Ground-state bootstrap of an anharmonic well in a magnetic field

A spinless particle of unit mass and charge moves in ℝ², with ħ = 1, in a uniform field B = 2 across the plane. H = ½(p − A)² + V, with A = ½B(−y, x) and
  V = 0.25(x² + y²) + 0.1(x² + y²)².
Bound the ground energy E₀ on both sides.

Bounds, including those on trial energies, are rounded outwards (lower ones down, upper ones up). Widths, growth factors and percentages come from the printed numbers, and keep two significant digits.

Expanded,
  H = 0.5p_x² + 0.5p_y² − xp_y + yp_x + 0.1x⁴ + 0.2x²y² + 0.1y⁴ + 0.75x² + 0.75y².
Means are averaged over the symmetries (x, y) → (−x, −y); y → −y with complex conjugation; (x, y) → (y, −x). H also conserves xp_y − yp_x. The equations of motion are
  i[H, x] = p_x + y
  i[H, y] = p_y − x
  i[H, p_x] = p_y − 0.4x³ − 0.4xy² − 1.5x
  i[H, p_y] = −p_x − 0.4x²y − 0.4y³ − 1.5y
and stationarity gives
  O = xp_x: ⟨p_x²⟩ + ⟨xp_y⟩ + ⟨yp_x⟩ − 0.4⟨x⁴⟩ − 0.4⟨x²y²⟩ − 1.5⟨x²⟩ = 0
  O = yp_y: ⟨p_y²⟩ − ⟨xp_y⟩ − ⟨yp_x⟩ − 0.4⟨x²y²⟩ − 0.4⟨y⁴⟩ − 1.5⟨y²⟩ = 0
No operator lowers the ground energy, so ⟨O†[H, O]⟩ ≥ 0:
  O = x − iy: −⟨xp_y⟩ + ⟨yp_x⟩ + ⟨x²⟩ + ⟨y²⟩ + 1 ≥ 0
  O = p_x + ip_y: −⟨p_x²⟩ − ⟨p_y²⟩ + 0.4⟨x³p_y⟩ − 0.4⟨x²yp_x⟩ + 0.4⟨xy²p_y⟩ − 0.4⟨y³p_x⟩ + 1.5⟨xp_y⟩ − 1.5⟨yp_x⟩ + 0.8⟨x²⟩ + 0.8⟨y²⟩ + 1.5 ≥ 0
  O = p_x − ip_y: ⟨p_x²⟩ + ⟨p_y²⟩ − 0.4⟨x³p_y⟩ + 0.4⟨x²yp_x⟩ − 0.4⟨xy²p_y⟩ + 0.4⟨y³p_x⟩ − 1.5⟨xp_y⟩ + 1.5⟨yp_x⟩ + 0.8⟨x²⟩ + 0.8⟨y²⟩ + 1.5 ≥ 0
  O = p_x − ix: −⟨p_x²⟩ + ⟨xp_y⟩ − ⟨yp_x⟩ − 0.4⟨x⁴⟩ − 0.4⟨x²y²⟩ − 0.9⟨x²⟩ + 0.2⟨y²⟩ + 1.25 ≥ 0
  O = p_y − iy: −⟨p_y²⟩ + ⟨xp_y⟩ − ⟨yp_x⟩ − 0.4⟨x²y²⟩ − 0.4⟨y⁴⟩ + 0.2⟨x²⟩ − 0.9⟨y²⟩ + 1.25 ≥ 0
Products of x and p are Weyl-ordered.

The lowest Landau level and V ≥ 0 give E₀ ≥ 1. With mixed moments, H equals 1.28 + Σ v†Gv, where the positive pivots of G's Gaussian elimination show that it is a sum of squares:
  v = (x² + y², 1), G = [0.1, −0.0747; −0.0747, 0.06], pivots ≈ 0.10, 0.0042
    v†Gv = 0.1x⁴ + 0.2x²y² + 0.1y⁴ − 0.1494x² − 0.1494y² + 0.06
  v = (p_y, ip_x, iy, x), G = [0.5, −0.373, −0.67, −0.5; −0.373, 0.5, 0.5, 0.67; −0.67, 0.5, 0.8994, 0.671; −0.5, 0.67, 0.671, 0.8994], pivots ≈ 0.50, 0.22, 0.0016, 0.0012
    v†Gv = 0.5p_x² + 0.5p_y² − xp_y + yp_x + 0.8994x² + 0.8994y² − 1.34
So E₀ ≥ 1.28.

By themselves, squares O†O with O above weight 2 add nothing, since their leading terms can't cancel. They count in the rows that impose both ⟨O†O⟩ ≥ 0 and ⟨O†[H, O]⟩ ≥ 0. The weights are 1 for x and y and 2 for each momentum. The table has the least and greatest ⟨H⟩ that the constraints allow, for all O up to a weight, from exactly checked semidefinite duals. The width between them is relative to E₀ − min V ≈ 1.34.

constraints | free moments | lower | upper | width | seconds
squares only | 5 | 1.285 | none | — | 0.02
both, weight 2 | 5 | 1.285 | 1.415 | 0.097 | 0.04
both, weight 3 | 10 | 1.335752 | 1.3380 | 0.0017 | 0.07
both, weight 4 | 16 | 1.33582639 | 1.33582683 | 3.3×10⁻⁷ | 0.1

A trial state with 46 oscillator states a mode gives E₀ ≤ 1.33582645. With constraints left out at weight 3, each bound's distance from the opposite end of the best interval, [1.33582639, 1.33582645], grows by the factor in brackets:

restriction | lower | upper
momenta appear in no product | 1.3321 (×50) | 1.414 (×36)
no O above weight 2 mixes variables | 1.3343 (×21) | 1.3403 (×2.1)
⟨O†[H, O]⟩ ≥ 0 only to weight 2, stationarity kept | 1.285 (×680) | 1.415 (×36)
⟨O†O⟩ only to weight 2 | 1.285 (×680) | 1.414 (×36)

With ⟨H⟩ at most the trial state's energy, the constraints bound other means, beside uncertified values.

mean of | certified at weight 3 | an optimum with squares only
L = xp_y − yp_x | [−0.00004, 0.00020] | 0 within 10⁻⁴
x² + y² | [0.69978, 0.70035] | 0.75
(x² + y²)² | [0.9510, 0.9542] | 0.56

The trial states (x + iy)ᵐ exp(−(x² + y²)/4v) have energies
  m = 0: 0.25/v + 1.5v + 0.8v² ≤ 1.338 at v = 0.35
  m = 1: 0.5/v − 1 + 3v + 2.4v² ≤ 1.767 at v = 0.33
At B = 0, weight 3 and a trial state put the ground energy in [0.93733, 0.93774], so the diamagnetic shift is in [0.398086, 0.398497]. Keeping the zero-field state adds B²⟨x² + y²⟩/8 ≈ 0.4590, which is 15% above the shift's upper bound. In other fields, at weight 3:

B | E₀ | ⟨xp_y − yp_x⟩
1 | [1.0476, 1.0531] | [−0.0016, 0.0040]
3 | [1.72505, 1.72580] | [−0.0002, 0.0012]
4 | [2.16385, 2.16412] | [−0.0001, 0.0006]